Anisotropic three-photon Rabi model with a Kerr term: fifth level of a sector

A doublet (σz = ±1, σ₊ = σ₋† = |↑⟩⟨↓|) couples to an untruncated oscillator a. In units of a's quantum,
H = a†a + 0.5σz + 0.5a†²a² + 0.1(a³σ₊ + a†³σ₋) + 0.2(a†³σ₊ + a³σ₋).
Enclose the fifth-lowest eigenvalue E among the states that H connects to |0,↓⟩ (no quanta).

Bounds are rounded outwards (lower ones down, upper ones up). Gaps and percentage errors come from the printed numbers.

a³σ₊ annihilates |0,↓⟩, and a†³σ₊ and a†³σ₋ alternately generate |0,↓⟩, |3,↑⟩, |6,↓⟩, |9,↑⟩, |12,↓⟩, …. In this chain d(n) = ⟨n|H|n⟩ and β(n) = ⟨n−1|H|n⟩², counting sites from 0.
|6j,↓⟩: d(2j) = 6j − 0.5 + 0.5(6j)(6j−1) = 18j² + 3j − 0.5, β(2j) = 0.01(6j)(6j−1)(6j−2).
|6j+3,↑⟩: d(2j+1) = (6j+3) + 0.5 + 0.5(6j+3)(6j+2) = 18j² + 21j + 6.5, β(2j+1) = 0.04(6j+3)(6j+2)(6j+1).
Thus d = −0.5, 6.5, 20.5, 45.5, 77.5, 120.5, 170.5, 231.5, … and β = 0, 0.24, 1.2, 20.16, 13.2, 109.2, 48.96, 319.2, ….

For any weight q > 0, a link can lower the energy by at most qψ(n)² + (β/q)ψ(n−1)², by a completed square. So H ≥ diag R, with R(n) = d(n) − q(n) − β(n+1)/q(n+1) and q(0) = 0. For the tail, q(2j) = 0.2(6j)(6j−1) and q(2j+1) = 0.2(6j+3)(6j+2) give
R(2j) = 18j² + 3j − 0.5 − 0.2(6j)(6j−1) − 0.2(6j+1) = 10.8j² + 3j − 0.7,
R(2j+1) = 18j² + 21j + 6.5 − 0.2(6j+3)(6j+2) − 0.05(6j+4) = 10.8j² + 14.7j + 5.1.
Beyond site 7, R(n) ≥ R(8) = 184.1 ≥ x = 75.49, so there the pivots of H − x, eliminated inwards by p(n) = d(n) − x − β(n+1)/p(n+1), are at least q(n). From q(8) = 110.4, rounding down:
p(7): 156.01 − 121.44/110.4 → 154.91
p(6): 95.01 − 319.2/154.91 → 92.949
p(5): 45.01 − 48.96/92.949 → 44.483
p(4): 2.01 − 109.2/44.483 → −0.445
p(3): −29.99 + 13.2/0.445 → −0.328
p(2): −54.99 + 20.16/0.328 → 6.473
p(1): −68.99 − 1.2/6.473 → −69.176
p(0): −75.99 + 0.24/69.176 → −75.987
With four negative pivots, Sylvester's law of inertia allows at most four levels below x, so E ≥ 75.49.

Cutting the chain after site 7 can only raise each level (Ritz). At x = 75.492, rounding up:
p(7): 156.008 → 156.008
p(6): 95.008 − 319.2/156.008 → 92.962
p(5): 45.008 − 48.96/92.962 → 44.482
p(4): 2.008 − 109.2/44.482 → −0.446
p(3): −29.992 + 13.2/0.446 → −0.395
p(2): −54.992 + 20.16/0.395 → −3.954
p(1): −68.992 + 1.2/3.954 → −68.688
p(0): −75.992 + 0.24/68.688 → −75.988
Five are negative, so E < 75.492.

Likewise, with more digits and enough sites to converge, for levels 1 to 6:
level | uncoupled | lower | upper
1 | −0.5 | −0.5345 | −0.5344
2 | 6.5 | 6.4458 | 6.4459
3 | 20.5 | 19.7987 | 19.7988
4 | 45.5 | 45.8584 | 45.8585
5 | 77.5 | 75.4906 | 75.4907
6 | 120.5 | 121.8972 | 121.8973
Levels 1 and 2 stay at least 6.98 apart.

Levels 4 to 6 have the mean spacing D ≈ 38.0. Each row is a separate certificate, whose pivots keep more digits than the worked ones.
last site kept | lower (pivots) | upper (chain cut there) | gap/D | time
4 | 75.34 | 77.92 | 0.068 | 7 ms
5 | 75.476 | 75.518 | 0.0011 | 6 ms
6 | 75.4901 | 75.4913 | 3.2e-5 | 5 ms
7 | 75.4906908 | 75.4906952 | 1.2e-7 | 5 ms
8 | 75.490692981 | 75.490693029 | 1.3e-9 | 6 ms

The uncertified eigenvector's largest weights are 93.4% on |12,↓⟩ and 5.2% on |15,↑⟩, with ⟨a†a⟩ ≈ 12.1 and ⟨σz⟩ ≈ −0.869. Second-order perturbation theory about site 4 gives 77.5 + 13.2/32 − 109.2/43 ≈ 75.373, which is too low by 0.31% of D.